Partition function of an Ising spin glass on a 2×5 square grid

Spins σ = ±1 on sites a to j have H = −ΣJσσ′ over 13 bonds.
J = 1: di, ij
J = −1: ab, bg, cd, de, gh
J = 3: bc, fg
J = −3: af, ch, ej, hi
Bound ln Z at kT = 2.

Bounds are rounded outwards (lower ones down, upper ones up), and the gaps between them come from the printed numbers.

As a trial state, keep only the tree af, bc, ch, de, ej, fg, gh, hi, ij. Correlations multiply along it, with t₁ = tanh(1/2) = 0.4621 and t₃ = tanh(3/2) = 0.9051, so the other bonds' J⟨σσ⟩ are: ab via fghc, t₁t₃⁴; bg via ch, −t₁t₃²; cd via hije, −t₁²t₃³; di via ej, t₁²t₃. Gibbs–Bogoliubov adds (t₁²t₃ − t₁t₃² − t₁²t₃³ + t₁t₃⁴)/T to 10 ln 2 + 6 ln cosh(3/2) + 3 ln cosh(1/2), so ln Z ≥ 12.407. Retuning the tree's correlations gives 12.417, with gh moving most, to −0.42.

If a random tree contains each bond with probability ρ, then H is the mean of tree models with couplings J/ρ, and convexity bounds ln Z from above. With the two trees
ab, af, bc, bg, ch, di, ej, hi, ij
af, bc, cd, ch, de, ej, fg, gh, hi
equally likely, ln Z ≤ 10 ln 2 + (7/2) ln cosh(1) + 5 ln cosh(3/2) + (1/2) ln cosh(3) ≤ 13.882. Weighting all spanning trees by Π|J| makes ρ = |J| times the effective resistance: it runs from 23/51 on bg to 377/425 on ej. The unrounded values give 13.969.

Any n sites can hold Σρ ≤ n − 1, and within that limit the best ρ evens out |J|/ρ. Taking the densest part each time, and then contracting it, gives the bonds among a, b, c, f, g, h, i, with Σ|J| = 18 for six tree bonds; then ej, with Σ|J| = 3 for one tree bond; then cd, de, di, ij, with Σ|J| = 4 for two tree bonds. So ln Z ≤ 10 ln 2 + 7 ln cosh(3/2) + 2 ln cosh(1) ≤ 13.788, whatever the signs.

Splitting Z by the relative signs of some spins merges them into one, which feels the sum of their fields. Each line bounds one branch's ln Z with its own best ρ, after any constant ΣJσσ′/T among the merged spins.
b = h: field −a − 2g − 3i; 9 ln 2 + 5 ln cosh(3/2) + 2 ln cosh(3/4) + ln cosh(1/2) ≤ 11.1522
b = −h: field −a + 6c + 3i; 9 ln 2 + ln cosh(3) + 4 ln cosh(3/2) + 2 ln cosh(1) + ln cosh(1/2) ≤ 12.9571
b = h = d: field −a − c − e − 2g − 2i; 8 ln 2 + 4 ln cosh(3/2) + 2 ln cosh(1) + ln cosh(1/2) ≤ 9.955
b = h = −d: field −a + c + e − 2g − 4i; 8 ln 2 + ln cosh(2) + 4 ln cosh(3/2) + ln cosh(1) + ln cosh(1/2) ≤ 10.846
b = −h = d: field −a + 5c − e + 4i; 8 ln 2 + ln cosh(5/2) + ln cosh(2) + 3 ln cosh(3/2) + ln cosh(1) + ln cosh(1/2) ≤ 11.804
b = −h = −d: field −a + 7c + e + 2i; 8 ln 2 + ln cosh(7/2) + 3 ln cosh(3/2) + 2 ln cosh(1) + ln cosh(1/2) ≤ 11.907
The table sums Z over these branches and those of further splits, giving each its own retuned tree for the lower bound. The spins are picked greedily for the upper bound, in an untimed search. Gaps are relative to ln Z − 10 ln 2, which by enumeration is 5.572.
spins merged | ln Z ≥ | ln Z ≤ | gap | time
bh | 12.468 | 13.110 | 12% | 0.07 s
bhd | 12.463 | 12.779 | 5.7% | 0.1 s
bhdj | 12.498 | 12.612 | 2.0% | 0.1 s
bhdjf | 12.503 | 12.504 | 0.018% | 0.04 s

Of four rings of 4 bonds, abgf, bchg and cdih are frustrated. Enumeration gives the levels −21 (×2), −19 (×6), −17 (×10), −15 (×14), … and ln Z = 12.503. Bethe's choice ρ = 1 gives 12.905, which the bounds already show to be too high. At other temperatures, without branching, ln Z is bounded as follows.
T | tree ≥ | exact | reweighted ≤
8 | 7.36 | 7.39 | 7.48
4 | 8.56 | 8.64 | 8.98
1 | 22.09 | 22.11 | 25.75
1/2 | 42.74 | 42.75 | 50.70